The anatomy of a DQG certificate for ClBF⁻ with B–Cl at 4.1 Å, (10e, 8o)

The model geometry is Cs, with these bond lengths in Å: B–F 1.35; B–Cl 2.05. Angle: Cl–B–F 101°. From there B–Cl is set to 4.1 Å, the pieces moving rigidly. H is the Coulomb Hamiltonian of 10 electrons in the 8 natural orbitals of a ¹A′ CASSCF/cc-pVDZ solution, with 11 inner orbitals (9 a′, 2 a″) kept full. This finite model is defined by its integrals in double precision, and its lower bounds say nothing about the continuum.

Orbitals (Cs labels; main atomic weights; outer means beyond the valence shells):
1 (a′): on F; F 2s 83%, F 2p 8%
2 (a′): on B; B 2s 79%, B 2p 15%
3 (a′): σ(B–F); F 2p 77%, B 2p 17%
4 (a′): F 2p
5 (a″): F 2pπ
6 (a″), 7 (a′), 8 (a′): partly outer F p

The determinant Φ with occupations |22222000⟩ lies at −583.6490 hartree. E is H's lowest singlet eigenvalue, in millihartree (mEh) from there, and −E will be called the correlation energy. Which spin and symmetry blocks of the D, Q and G conditions carry the lower bound, and which squares hold its slack?

Energy bounds are rounded outwards (lower ones down, upper ones up). The gaps and percentages that follow come from the printed numbers, except the channels' shares in Φ and Ψ, which are rounded to add up to 100%.

⟨H⟩ is linear in the one- and two-electron density matrices (the moments), so its minimum under conditions that every state obeys is a lower bound, here certified in interval arithmetic. The minimizing moments are called the optimum. With annihilators a, occupations n = a†a and their total N, ⟨B†B⟩ ≥ 0 for any linear combination B of monomials aa (D), a†a† (Q) or a†a (G). For aaa (T1) or a†aa (T2), the three-electron terms cancel in ⟨B†B + BB†⟩ ≥ 0. T2′ is ⟨B†B + CC†⟩ ≥ 0, where C is of type a†aa and B adds single annihilators to it. The moments are spin-invariant, and obey the sum rules ⟨X(N − 10)⟩ = ⟨XS_z⟩ = 0 for X = 1 or a†a. So the 10 electrons form 15 singlet and 30 triplet pairs, and the 6 holes 6 and 9. The singlet operators are P(p,q) = (a_p↑a_q↓ + a_q↑a_p↓)/√2, P(p,p) = a_p↑a_p↓ and C(p,q) = (a†_p↑a_q↑ + a†_p↓a_q↓)/√2, and the triplets are represented by R(p,q) = a_p↑a_q↑ and M(p,q) = a†_p↑a_q↓. Each condition thus splits into a singlet and a triplet channel, which are matrices with a row for each operator.

Full CI (616 ¹A′ functions) gives a state Ψ with the leading weights |22222000⟩ 0.968, |22211110⟩ 0.0060, |22121101⟩ 0.0055, |22112011⟩ 0.0050, |22220200⟩ 0.0038, |22202020⟩ 0.0033 and occupations 1.999, 1.999, 1.979, 1.979, 1.978, 0.022, 0.022, 0.021. Ψ proves E ≤ −106.321 and is numerically exact, so a lower bound's gap to that is its own slack. DQG gives E ≥ −109.36 in 0.3 s, a gap of 3.039 mEh, or 2.9% of the correlation energy.

The multipliers found write H − L = Σ w B†B, with L the bound and w ≥ 0 in mEh, up to the sum rules and the spin average. So in Φ the squares add up to −L = 109.36 mEh. These are the largest, with the leading terms of each normalized B (all such details are uncertified).
block | terms of B that annihilate Φ | its other terms | w | ⟨B†B⟩ in Φ | product
G singlet A′ | 0.58 C(3,8) − 0.49 C(4,7) + 0.49 C(5,6) + … | −0.22 C(2,2) + 0.12 C(6,5) − 0.11 C(7,4) + 0.11 C(8,3) + 0.08 C(5,5) + … | 2096 | 0.041 | 85.9
G triplet A′ | 0.45 M(3,8) + 0.42 M(5,6) − 0.41 M(4,7) + … | −0.04 M(8,3) − 0.04 M(6,5) + 0.04 M(7,4) + 0.01 M(7,3) + 0.01 M(8,4) + … | 1081 | 0.0053 | 5.73
G triplet A′ | 0.65 M(1,1) + 0.31 M(1,2) + 0.29 M(3,8) + … | −0.03 M(6,5) − 0.03 M(8,3) + 0.03 M(7,4) + … | 1763 | 0.0024 | 4.23
D singlet A′ | 0.62 P(8,8) + 0.56 P(7,7) + 0.54 P(6,6) + … | 0.05 P(3,3) + 0.04 P(4,4) + 0.04 P(5,5) + 0.03 P(2,2) + 0.02 P(1,1) + … | 482 | 0.0071 | 3.42
That is 91% of the sum.

In Ψ they add up to the gap, and the bound would be exact if every B annihilated Ψ. These are the largest there.
block | terms of B that annihilate Φ | its other terms | w | ⟨B†B⟩ in Ψ | product
G singlet A′ | 0.58 C(3,8) − 0.49 C(4,7) + 0.49 C(5,6) + … | −0.22 C(2,2) + 0.12 C(6,5) − 0.11 C(7,4) + 0.11 C(8,3) + 0.08 C(5,5) + … | 2096 | 0.00029 | 0.608
G singlet A′ | 0.53 C(3,8) − 0.44 C(5,6) − 0.44 C(3,7) + … | 0.06 C(2,2) − 0.06 C(3,3) − 0.02 C(8,3) + 0.01 C(7,4) − 0.01 C(6,5) + … | 702 | 0.00027 | 0.190
G singlet A′ | 0.47 C(4,8) − 0.46 C(4,7) − 0.45 C(3,7) + … | −0.03 C(4,4) + 0.03 C(3,3) + 0.01 C(7,1) − 0.01 C(7,2) + … | 675 | 0.00025 | 0.169
G singlet A″ | 0.61 C(3,6) + 0.56 C(5,8) − 0.34 C(5,7) + … | −0.01 C(6,1) + 0.01 C(6,2) + … | 672 | 0.00025 | 0.168
That is 37% of the sum.

Each channel's share of those two sums, over all its squares before rounding, and the bound without it:
channel | rows | in Φ | in Ψ | E ≥ without it | factor on the gap
D singlet | 36 | 3% | 4% | −111.69 | ×1.77
D triplet | 28 | < 1% | < 1% | −109.36 | ×1.00
Q singlet | 36 | 6% | 16% | −119.76 | ×4.42
Q triplet | 28 | < 1% | 7% | −111.51 | ×1.71
G singlet | 64 | 81% | 60% | −632 | ×173
G triplet | 64 | 10% | 13% | −115.13 | ×2.90

Without the G singlet, the optimum violates G, for example on orbitals 3 [σ(B–F)], 4 [F 2p], 5 [F 2pπ] and 6, 7, 8 [partly outer F p]. Take B₁ = a†₆↓a₅↓, B₂ = a†₇↑a₄↑ and B₃ = a†₃↑a₈↑.
rounded mean of | Ψ | optimum
B₁†B₁ = n₅↓(1−n₆↓) = n₅↓ − n₅↓n₆↓ | 0.989 | 0.923
B₂†B₂ = n₄↑(1−n₇↑) = n₄↑ − n₄↑n₇↑ | 0.988 | 0.923
B₃†B₃ = (1−n₃↑)n₈↑ = n₈↑ − n₃↑n₈↑ | 0.009 | 0.074
B₁†B₂ = a†₅↓a₆↓a†₇↑a₄↑ = −a†₅↓a†₇↑a₆↓a₄↑ | −0.007 | −0.002
B₁†B₃ = a†₅↓a₆↓a†₃↑a₈↑ = −a†₃↑a†₅↓a₈↑a₆↓ | −0.042 | −0.250
B₂†B₃ = a†₄↑a₇↑a†₃↑a₈↑ = −a†₃↑a†₄↑a₈↑a₇↑ | 0.033 | 0.260
For B = B₁ − B₂ + 3B₃, the last column gives ⟨B†B⟩ = 0.923 + 0.923 + 9×0.074 + 2×0.002 − 6×0.250 − 6×0.260 = −0.544, against 1.622 in Ψ.

Without the Q singlet, the optimum violates Q, for example on orbitals 5 [F 2pπ] and 6 [partly outer F p]. Take B₁ = a†₆↑a†₆↓ and B₂ = a†₅↑a†₅↓.
rounded mean of | Ψ | optimum
B₁†B₁ = (1−n₆↑)(1−n₆↓) = 1 − n₆↑ − n₆↓ + n₆↑n₆↓ | 0.9825 | 0.9816
B₂†B₂ = (1−n₅↑)(1−n₅↓) = 1 − n₅↑ − n₅↓ + n₅↑n₅↓ | 0.0043 | 0.0027
B₁†B₂ = a₆↓a₆↑a†₅↑a†₅↓ = a†₅↑a†₅↓a₆↓a₆↑ | −0.0627 | −0.0737
In the last column the cross term's size exceeds the Cauchy–Schwarz limit √(0.9816×0.0027) = 0.0515. For B = B₁ + 10B₂, ⟨B†B⟩ = 0.9816 + 100×0.0027 − 20×0.0737 = −0.2224, against 0.1585 in Ψ.

Without the G triplet, the optimum violates G, for example on orbital 2 [on B]. For B = a†₂↑a₂↓, B†B = (1−n₂↑)n₂↓ = n₂↓ − n₂↑n₂↓ has the mean 0.0001 in Ψ, but −0.0003 in that optimum.

Without the D singlet, the optimum violates D, for example on orbitals 5 [F 2pπ] and 6, 7 [partly outer F p]. Take B₁ = a₅↓a₅↑, B₂ = a₇↓a₇↑ and B₃ = a₆↓a₆↑.
rounded mean of | Ψ | optimum
B₁†B₁ = n₅↑n₅↓ | 0.9827 | 0.9829
B₂†B₂ = n₇↑n₇↓ | 0.0045 | 0.0047
B₃†B₃ = n₆↑n₆↓ | 0.0045 | 0.0045
B₁†B₂ = a†₅↑a†₅↓a₇↓a₇↑ | −0.0076 | −0.0160
B₁†B₃ = a†₅↑a†₅↓a₆↓a₆↑ | −0.0627 | −0.0686
B₂†B₃ = a†₇↑a†₇↓a₆↓a₆↑ | 0.0012 | −0.0011
For B = B₁ + 4B₂ + 11B₃, the last column gives ⟨B†B⟩ = 0.9829 + 16×0.0047 + 121×0.0045 − 8×0.0160 − 22×0.0686 − 88×0.0011 = −0.1314, against 0.2646 in Ψ.

Without the Q triplet, the optimum violates Q, for example on orbitals 1 [on F], 2 [on B], 5 [F 2pπ] and 6 [partly outer F p]. Take B₁ = a†₁↑a†₂↑ and B₂ = a†₅↑a†₆↑.
rounded mean of | Ψ | optimum
B₁†B₁ = (1−n₁↑)(1−n₂↑) = 1 − n₁↑ − n₂↑ + n₁↑n₂↑ | 0.0000 | −0.0001
B₂†B₂ = (1−n₅↑)(1−n₆↑) = 1 − n₅↑ − n₆↑ + n₅↑n₆↑ | 0.0004 | −0.0002
B₁†B₂ = a₂↑a₁↑a†₅↑a†₆↑ = a†₅↑a†₆↑a₂↑a₁↑ | 0.0000 | −0.0006
The last column's −0.0002 for B₂ is already impossible, and the cross term makes it worse. For B = B₁ + B₂, ⟨B†B⟩ = −0.0001 − 0.0002 − 2×0.0006 = −0.0015, against 0.0004 in Ψ.

Dropping a single symmetry block of G gives these lower bounds, and factors on the gap.
symmetry | rows | singlet | triplet
A′ | 40 | −632 (×173) | −115.11 (×2.89)
A″ | 24 | −114.66 (×2.74) | −109.38 (×1.01)

Adding three-index channels to DQG, one at a time:
added | rows | E ≥ | gap closed | seconds
T1 doublet | 168 | −108.75 | 20% | 0.5
T1 quartet | 56 | −109.35 | 0.3% | 0.3
T2′ doublet | 520 | −106.566 | 92% | 3.4
T2′ quartet | 224 | −108.200 | 38% | 0.8
all four | 968 | −106.566 | 92% | 4.4